Eight pairs in 24 levels with a shell gap, with a separable coupling

A grain has 24 twofold levels at ε₁, …, ε₂₄ = 0, 1, 2, 3, 4, 5, 6, 7, 9, 10, 11, 12, 13, 14, 15, 16, 17, 18, 19, 20, 21, 22, 23, 24. With b_i† creating a pair in level i and n_i = b_i†b_i = 0 or 1, H = Σ 2ε_i n_i − Σ G_ij b_i†b_j, where G_ij = 2·ij/576. Bound the lowest energy E of 16 electrons that are all paired (735,471 states).

Bounds are rounded outwards (lower ones down, upper ones up). Gaps come from the printed numbers.

The best single filling of eight levels gives E ≤ 56 − 17/24 ≤ 55.292. Second-order perturbation theory lowers that by 0.25²/3.94 + 0.667²/32.2 + 0.639²/30.4 + 0.278²/5.875 + … (128 terms) ≈ 0.531, to 54.761, which the bounds below show to be over E. ⟨H⟩ is linear in the positive matrix P_ij = ⟨b_i†b_j⟩ of trace 8, and a single pair's energies are ≥ −0.01, 1.96, 3.91, 5.83, …, so E ≥ 8·(−0.01) = −0.08. Yang's cap of 8·17/24 = 17/3 on P's eigenvalues gives E ≥ (17/3)·(−0.01) + (7/3)·1.96 ≥ 4.51.

Projected BCS gives E ≤ 53.147, a gain of 2.145 on the single filling, and gaps are shares of that. Minimizing ⟨H⟩ under more and more conditions that every state obeys (⪰ 0 marks a Gram matrix) gives lower bounds:
(1) P ⪰ 0, ⟨n_i⟩ ≤ 1 and Σ⟨n_i⟩ = 8 (300 moments, 0.1 s): E ≥ 42.265, gap 507%. This optimum has |P(1,2)| = 1.00, above √((1 − ⟨n₁⟩)(1 − ⟨n₂⟩)) = √((1 − 1.00)(1 − 1.00)), which (2) forbids.
(2) Holes, ⟨b_i b_j†⟩ ⪰ 0 (300 moments, 0.1 s): E ≥ 52.322, gap 38%.
(3) Positive density matrices for all 276 sets of two levels (576 moments, 0.7 s): E ≥ 52.322, no gain to these digits.
(4) ⟨n_i n_j⟩ ⪰ 0 and Σ_j ⟨n_i n_j⟩ = 8⟨n_i⟩ (576 moments, 0.7 s): E ≥ 52.905, gap 11%.
(5) The 48 matrices ⟨m b_i†b_j + (1 − m) b_j b_i†⟩ ⪰ 0, with m = n_k or 1 − n_k and i, j ≠ k (576 moments, 2 s): E ≥ 52.905, no gain to these digits.
At (5), dropping (2) gives 52.899, (3) gives 52.323 and (4) gives 52.500.

Some of the moments at some of these optima (uncertified), beside the trial states':
optimum | (1) | (2) | (4) | projected BCS
⟨n₁⟩ | 1.00 | 1.00 | 1.00 | 1.00
⟨n₅⟩ | 1.00 | 0.92 | 0.97 | 0.97
⟨n₆⟩ | 1.00 | 0.79 | 0.93 | 0.94
⟨n₇⟩ | 0.77 | 0.56 | 0.86 | 0.87
⟨n₈⟩ | 0.31 | 0.47 | 0.68 | 0.72
⟨n₉⟩ | 0.11 | 0.26 | 0.11 | 0.09
⟨n₁₀⟩ | 0.09 | 0.17 | 0.07 | 0.06
⟨n₁₁⟩ | 0.08 | 0.12 | 0.05 | 0.05
⟨n₁₂⟩ | 0.07 | 0.10 | 0.04 | 0.04
⟨n₂₄⟩ | 0.04 | 0.04 | 0.02 | 0.02
P(8,1) | 0.56 | 0.01 | 0.01 | 0.01
P(8,7) | 0.49 | 0.47 | 0.17 | 0.17
P(8,9) | 0.19 | 0.35 | 0.25 | 0.20
P(8,10) | 0.17 | 0.28 | 0.20 | 0.17
P(8,24) | 0.11 | 0.13 | 0.08 | 0.09
P's top eigenvalue | 8.00 | 2.77 | 1.67 | 1.59

In all, E is 52.905 to 53.147, with the lower bound from step (4), whose own certificate isn't printed. Other sectors are bounded by separate runs of step (5) and of the trial states. A single electron added to level 9 blocks it and brings ε = 9, for an energy of 62.458 to 62.617, while 8 pairs have 52.905 to 53.147 and 9 have 68.085 to 68.455. The first minus the mean of the other two, an odd–even difference, is 1.657 to 2.122, so an unpaired electron in this level costs energy.